Weighted cluster bounds for the attractive Hubbard model on the simple hexagonal lattice at n = 1

Spin-½ electrons move on an infinite three-dimensional lattice. The bond vectors, in the lattice basis, are of two types:
  α: (1,0,0), (0,1,0), (1,1,0), with t = 1
  β (between layers): (0,0,1), with t = 0.25
Each site has eight bonds.

  H = −Σ_bonds t T_ij + Σ_sites U d_i,

with T_ij = Σ_σ (c†_iσ c_jσ + h.c.), n_i = n_i↑ + n_i↓ and d_i = n_i↑ n_i↓. Here U = −1. There is n = 1 electron per site, and e is the ground-state energy per site. How well do clusters of 2 to 9 sites, and stars, bound e from below?

Bounds are rounded outwards (lower ones down, upper ones up), and levels are rounded down unless marked “about”. Unless stated otherwise, gaps and percentages come from the printed numbers.

Single bonds. Sharing each site's terms equally among its bonds writes H as a sum of two-site operators h.
  α, 3 per cell: h = −T_12 − 0.125(d_1 + d_2). Its covalent and even ionic singlets form [[0, −2], [−2, −0.125]]. With N = 0 to 4 electrons the lowest levels are 0, −1, −0.0625 − 0.3125√41 ≥ −2.0635, −1.125 and −0.25.
  β, 1 per cell: h = −0.25 T_12 − 0.125(d_1 + d_2). Its covalent and even ionic singlets form [[0, −0.5], [−0.5, −0.125]]. The levels are 0, −0.25, −0.0625 − 0.0625√65 ≥ −0.5664, −0.375 and −0.25.
The minima add, so e ≥ 3 × (−2.0635) − 0.5664 = −6.7569.

Stars. Give each site its own terms, with μ = −0.5, and half of each of its bonds. Its neighbours then enter through a single orbital 2, with hopping ½√(Σt²).
  Σt² = 6 × 1² + 2 × 0.25², so h = −√1.53125 T_12 − d_1 + 0.5 n_1, with lowest levels 0, 0.25 − 0.125√102 ≥ −1.0125, 0.25 − 0.75√11 ≥ −2.2375, 0.25 − 0.125√102 ≥ −1.0125 and 0 for N = 0 to 4.
So e ≥ −2.2375 − 0.5 = −2.7375.

Upper bounds come from trial states. Uncorrelated sites, filled at random so as to minimize just the on-site terms, have energy −0.5. A Hartree–Fock state with no appreciable local spins and about equal densities on all sites gives e ≤ −2.2411. Separate rods holding 7/12 of the bonds, in matrix-product states of bond dimension 50, give e ≤ −1.9630. A gap is the distance from a lower bound to −2.2411, relative to the energy −0.5 + 2.2411 = 1.7411 gained over the uncorrelated sites.

Anderson's clusters. Averaging a ground state over the lattice's symmetries keeps its energy and gives equivalent terms equal means. So if a cluster operator h has the same total coefficient, for each type of term, as one cell of H − μ Σ n_i, then e − μ = ⟨h⟩, which is at least the lowest level λ of h over all sectors of particle number and Sᶻ. Each bound has its own best μ, and a cluster's means refer to a mixture of the lowest states of h with the right density. The table gives the lower bound on e when each total is shared equally, and when the shares are optimized. Sites are named by position, so 100 is the site at (1,0,0).
row | sites | shape | bonds | largest sector | equal weights | optimized | gap | seconds
(a) | 000 001 010 | path | 1α 1β | 9 | −6.3554 | −6.2760 | 232% | <0.1
(b) | 000 001 010 110 | triangle, one dangling site | 3α 1β | 36 | −4.4058 | −3.5648 | 76% | 0.1
(c) | 000 001 010 100 110 | two triangles, one dangling site | 5α 1β | 100 | −3.5210 | −3.2175 | 56% | 0.2
(d) | 001 010 011 021 111 121 | three triangles, one dangling site | 7α 1β | 400 | −3.4846 | −3.1647 | 53% | 0.4
(e) | 001 011 101 110 111 121 211 | four triangles, one dangling site | 9α 1β | 1225 | −3.3078 | −2.9909 | 43% | 3
(f) | 001 011 101 110 111 121 211 221 | six triangles, one dangling site | 12α 1β | 4900 | −3.2753 | −2.7625 | 30% | 6
(g) | 001 011 101 110 111 112 121 211 221 | six triangles, two dangling sites | 12α 2β | 15876 | −3.2128 | −2.7375 | 29% | 39
Optimized, (d) with 6 sites beats every equal-weight row.

Number the sites as listed, from 1. Row (a) has bonds α 13, β 12. Its optimized weights, at μ = −0.49, round to
  h = −3 T_13 − 0.25 T_12 − 0.65 d_1 − 0.35 d_3 + 0.32 n_1 + 0.17 n_3.
With 0, 1, 2, … electrons the lowest levels are about 0.00, −2.77, −5.786, −5.786, −5.786, −2.78, −0.02. The proved minimum gives e ≥ −5.7860 − 0.49 = −6.2760.

Row (c) has bonds α 13 14 15 35 45, β 12. Its optimized weights, at μ = 0.31, round to
  h = −1.3(T_13 + T_14)/2 − 0.69 T_15 − 1.01(T_35 + T_45)/2 − 0.25 T_12 − 0.7 d_1 + 0.05 d_2 − 0.35 d_5 − 0.1 n_1 + 0.08 n_2 − 0.29 n_5.
The levels are about 0.00, −1.69, −3.523, −3.526, −3.529, −3.529, −3.529, −3.26, −3.03, −2.30, −1.62. The proved minimum gives e ≥ −3.5287 + 0.31 = −3.2187. A separate certificate, not shown, has less rounded coefficients, and its own minimum over all particle numbers gives −3.2175.

Row (d) has bonds α 13 15 34 35 36 46 56, β 23. Its optimized weights, at μ = 0.37, round to
  h = −0.8(T_13 + T_34)/2 − 0.5(T_15 + T_46)/2 − 1.3(T_35 + T_36)/2 − 0.4 T_56 − 0.25 T_23 − 0.15(d_1 + d_4)/2 + 0.01 d_2 − 0.48 d_3 − 0.38(d_5 + d_6)/2 − 0.02(n_1 + n_4)/2 + 0.05 n_2 − 0.2 n_3 − 0.2(n_5 + n_6)/2.
The levels are about 0.00, −1.51, −3.14, −3.30, −3.492, −3.509, −3.535, −3.48, −3.44, −3.09, −2.80, −2.21, −1.74. The proved minimum gives e ≥ −3.5347 + 0.37 = −3.1647.

Row (f) has bonds α 12 13 15 25 26 35 37 56 57 58 68 78, β 45. In its certificate, at μ = −0.5, h is the sum over rows of the coefficient times the average of the operators.
operators | equal share | mean at equal shares (uncertified) | optimized coefficient, rounded
T_ij on α bonds, total −3:
  T_12, T_13, T_26, T_37, T_68, T_78 | 1/2 | 1.17 | 0
  T_15, T_25, T_35, T_56, T_57, T_58 | 1/2 | 0.63 | −3
d_i, total −1:
  d_1, d_2, d_3, d_6, d_7, d_8 | 3/4 | 0.23 | 0
  d_4 | 1/8 | 0.76 | 0
  d_5 | 1/8 | 0.14 | −1
n_i, total 0.5:
  n_1, n_2, n_3, n_6, n_7, n_8 | 3/4 | 0.92 | 0
  n_4 | 1/8 | 1.74 | 0
  n_5 | 1/8 | 0.74 | 0.5
The terms that leave no choice add −0.25 T_45.
The levels are about 0.00, −1.02, −2.262, −2.262, −2.262, −2.262, −2.262, −2.262, −2.262, −2.262, −2.262, −2.262, −2.262, −2.262, −2.262, −1.02, 0.00. The proved minimum gives e ≥ −2.2625 − 0.5 = −2.7625. Equal weights let ⟨n_4⟩ exceed ⟨n_5⟩ by 1.00, and the optimum brings both to about 1.00.

Reweighting (f) gains 0.5128, or 50% of its gap at equal weights. By the unrounded bounds of separate runs, reweighting only T_ij gives 82% of that gain, only n_i gives 36% and only d_i gives 31%. Reweighting all but T_ij gives 37%, all but n_i gives 95% and all but d_i gives 87%.

The gap 0.5214 of (f) splits among the terms of H by the difference of their uncertified means:
term | coefficient per site | mean in the bound | in the best trial state | part of the gap
T_ij on α bonds | −3 | 0.7960 | 0.6520 | 0.432
T_ij on β bonds | −0.25 | 0.3980 | 0.1403 | 0.064
d_i | −1 | 0.2749 | 0.2500 | 0.025

Result: −2.7375 ≤ e ≤ −2.2411, a gap of 29%. The lower bound comes from the stars, as worked above.